A sum of squares for a cluster–Ising model on a square

Each site has a spin ½ with Pauli matrices X, Y, Z, and a string is a product of these. Enclose the lowest eigenvalue E₀ of
  (a) H = −4X₁Z₂Z₄ − 2Z₁X₂Z₃ − 2Z₂X₃Z₄ − 2Z₁Z₃X₄ + Z₁Z₂ + Z₁Z₄ + Z₂Z₃ + Z₃Z₄
  (b) H = −X₁Z₂Z₄ − Z₁X₂Z₃ − Z₂X₃Z₄ − Z₁Z₃X₄ + Z₁Z₂ + Z₁Z₄ + Z₂Z₃ + Z₃Z₄

Bounds are rounded outwards (lower ones down, upper ones up). Unless stated otherwise, percentages come from the rounded numbers as printed.

(a) Giving each term its own lowest eigenvalue, E₀ ≥ −14. The aim is to write the energy as a constant plus squares A†A, whose means cannot be negative. H is unchanged by the site permutation (2 4). Average the ground state over the group that this generates, and write ≃ between operators that then have equal means. Then H ≃ −4X₁Z₂Z₄ − 4Z₁X₂Z₃ − 2Z₂X₃Z₄ + 2Z₁Z₂ + 2Z₂Z₃. In A†A, two strings with real coefficients leave a cross term only if they commute, and a relative factor i reverses that. Take
  A₁ = 10 − 10Z₁Z₃X₄ + 2Z₁Z₄ + 2iZ₂Y₃ − Z₂Z₄
    A₁†A₁ = 209 − 200Z₁Z₃X₄ + 40Z₁Z₄ − 20Z₂Z₄ − 40Z₁Z₂X₃X₄ − 4Z₁Z₂ ≃ 209 − 200Z₁X₂Z₃ + 36Z₁Z₂ − 20Z₂Z₄ − 40Z₁Z₂X₃X₄
  A₂ = 4Z₁X₂Z₃ − iZ₁Y₂ + Z₁X₂Z₄ − 4Z₁Y₂Y₃Z₄
    A₂†A₂ = 34 + 8Z₂Z₃ + 8Z₃Z₄ − 32Z₂X₃Z₄ + 2Z₂Z₄ ≃ 34 + 16Z₂Z₃ − 32Z₂X₃Z₄ + 2Z₂Z₄
  A₃ = 6Z₄ + 4Z₃ − 2iZ₂Y₃Z₄ − 5iZ₁Z₃Y₄
    A₃†A₃ = 81 + 48Z₃Z₄ − 60Z₁Z₃X₄ − 16Z₂X₃Z₄ + 20Z₁Z₂X₃X₄ ≃ 81 + 48Z₂Z₃ − 60Z₁X₂Z₃ − 16Z₂X₃Z₄ + 20Z₁Z₂X₃X₄
  A₄ = Z₂ + Z₄ + 5Z₁ − 5iY₁Z₂Z₄
    A₄†A₄ = 52 + 2Z₂Z₄ + 10Z₁Z₂ + 10Z₁Z₄ − 50X₁Z₂Z₄ ≃ 52 + 2Z₂Z₄ + 20Z₁Z₂ − 50X₁Z₂Z₄
Let W = A₁†A₁ + 4A₂†A₂ + 2A₃†A₃ + 6A₄†A₄, and compare it with the energy term by term:
operator | coefficient in W | in 80H
X₁Z₂Z₄ | 6·(−50) = −300 | −320
Z₁X₂Z₃ | −200 + 2·(−60) = −320 | −320
Z₂X₃Z₄ | 4·(−32) + 2·(−16) = −160 | −160
Z₁Z₂ | 36 + 6·20 = 156 | 160
Z₂Z₃ | 4·16 + 2·48 = 160 | 160
Z₂Z₄ | −20 + 4·2 + 6·2 = 0 | 0
Z₁Z₂X₃X₄ | −40 + 2·20 = 0 | 0
1 | 209 + 4·34 + 2·81 + 6·52 = 819 | 0
So 80H ≃ W − 819 − 20X₁Z₂Z₄ + 4Z₁Z₂. As ⟨W⟩ ≥ 0 and no string's mean exceeds 1 in size, E₀ ≥ (−819 − 20 − 4)/80 = −10.5375.

For an upper bound, start from the state with Z₁X₂Z₃ = Z₁Z₃X₄ = X₁Z₂Z₄ = Z₂X₃Z₄ = 1. With c = cos θ and s = sin θ, U = exp(iθG/2) has U†PU = cP + i·sPG if P anticommutes with G. Apply U in turn for
  G = Z₂Y₃, c₁ = 24/25, s₁ = −7/25
  G = Z₁Y₂, c₂ = 24/25, s₂ = −7/25
  G = Y₁Z₄, c₃ = 40/41, s₃ = −9/41
Only products of the fixed strings have nonzero means in the starting state, so ⟨X₁Z₂Z₄⟩ = c₃ = 40/41, ⟨Z₁X₂Z₃⟩ = c₂c₃ = 192/205, ⟨Z₂X₃Z₄⟩ = c₁c₂ = 576/625, ⟨Z₁Z₃X₄⟩ = c₁ = 24/25, ⟨Z₁Z₂⟩ = s₃ = −9/41, ⟨Z₁Z₄⟩ = s₁s₂s₃ = −441/25625, ⟨Z₂Z₃⟩ = s₂ = −7/25, ⟨Z₃Z₄⟩ = s₁ = −7/25. This gives ⟨H⟩ = −4·(40/41) − 2·(192/205) − 2·(576/625) − 2·(24/25) − 9/41 − 441/25625 − 7/25 − 7/25 ≤ −10.3355.

Hence −10.5375 ≤ E₀ ≤ −10.3355, a gap of 2.0% of the trial energy's depth below the spectrum's mean (at 0). Numerically (uncertified) E₀ ≈ −10.4412, so the upper bound has 52% of the slack. Of the unrounded lower bound's slack in the ground state, in shares rounded to add up, the squares in turn hold 7%, 8%, 25%, 10%, and the leftover terms 50%.

(b) Term by term, E₀ ≥ −8. H is unchanged by the site permutations (1 2 3 4) and (1 3). Average the ground state over the group that these generate, and write ≃ between operators that then have equal means. Then H ≃ −4Z₁X₂Z₃ + 4Z₁Z₂. Take
  A₁ = 6 − X₁Z₂Z₄ − 2Z₁Z₃X₄ + 6Z₁Z₄ − 3iY₁Z₂ − iY₁X₂Z₃
    A₁†A₁ = 87 − 48X₁Z₂Z₄ − 24Z₁Z₃X₄ + 66Z₁Z₄ + 4Y₁Z₂Z₃Y₄ + 12X₁Z₂Z₃X₄ + 4X₁X₂X₄ − 12X₁X₂Z₃Z₄ ≃ 87 − 72Z₁X₂Z₃ + 66Z₁Z₂ + 4Y₁Y₂Z₃Z₄ + 4X₁X₂X₃
  A₂ = 4X₂ − 2X₁X₃ − 2X₁Z₂Z₃ + 3Z₁X₂Z₄ + Y₁Y₂Z₃Z₄
    A₂² = 34 − 16X₁X₂X₃ + 24Z₁Z₄ − 4Z₁Y₂Y₃Z₄ − 12Y₁Y₂Z₃Z₄ − 4Z₁X₂Z₄ + 6X₁Z₂Z₃ ≃ 34 − 16X₁X₂X₃ + 24Z₁Z₂ − 16Y₁Y₂Z₃Z₄ + 2Z₁Z₂X₃
Let W = 4A₁†A₁ + A₂²:
operator | in W | in 72H
Z₁X₂Z₃ | 4·(−72) = −288 | −288
Z₁Z₂ | 4·66 + 24 = 288 | 288
Y₁Y₂Z₃Z₄ | 4·4 − 16 = 0 | 0
X₁X₂X₃ | 4·4 − 16 = 0 | 0
Z₁Z₂X₃ | 2 | 0
1 | 4·87 + 34 = 382 | 0
So 72H ≃ W − 382 − 2Z₁Z₂X₃. Thus E₀ ≥ (−382 − 2)/72 = −16/3 ≥ −5.3334.

For an upper bound, start from the state with Z₁X₂Z₃ = Z₁Z₃X₄ = X₁Z₂Z₄ = Z₂X₃Z₄ = 1. Apply U in turn for
  G = Z₁Y₄, c₁ = 15/17, s₁ = −8/17
  G = Y₁Z₂, c₂ = 15/17, s₂ = −8/17
  G = Z₁Y₂, c₃ = 4/5, s₃ = −3/5
  G = Y₁Z₄, c₄ = 12/13, s₄ = −5/13
Then ⟨X₁Z₂Z₄⟩ = c₂c₄ − s₁s₂s₃s₄ = 2868/3757, ⟨Z₁X₂Z₃⟩ = c₃c₄ = 48/65, ⟨Z₂X₃Z₄⟩ = c₁c₃ = 12/17, ⟨Z₁Z₃X₄⟩ = c₁c₂ = 225/289, ⟨Z₁Z₂⟩ = s₁s₂s₃c₄ + c₂s₄ = −8679/18785, ⟨Z₁Z₄⟩ = s₂c₄ + s₁c₂s₃s₄ = −1992/3757, ⟨Z₂Z₃⟩ = s₃ = −3/5, ⟨Z₃Z₄⟩ = s₁ = −8/17. This gives ⟨H⟩ = −2868/3757 − 48/65 − 12/17 − 225/289 − 8679/18785 − 1992/3757 − 3/5 − 8/17 ≤ −5.0490.

Hence −5.3334 ≤ E₀ ≤ −5.0490, a gap of 5.6% of the trial energy's depth below the spectrum's mean (at 0). Numerically E₀ ≈ −5.2263, so the upper bound has 62% of the slack. The squares hold 18%, 47%, and the leftover terms 35%.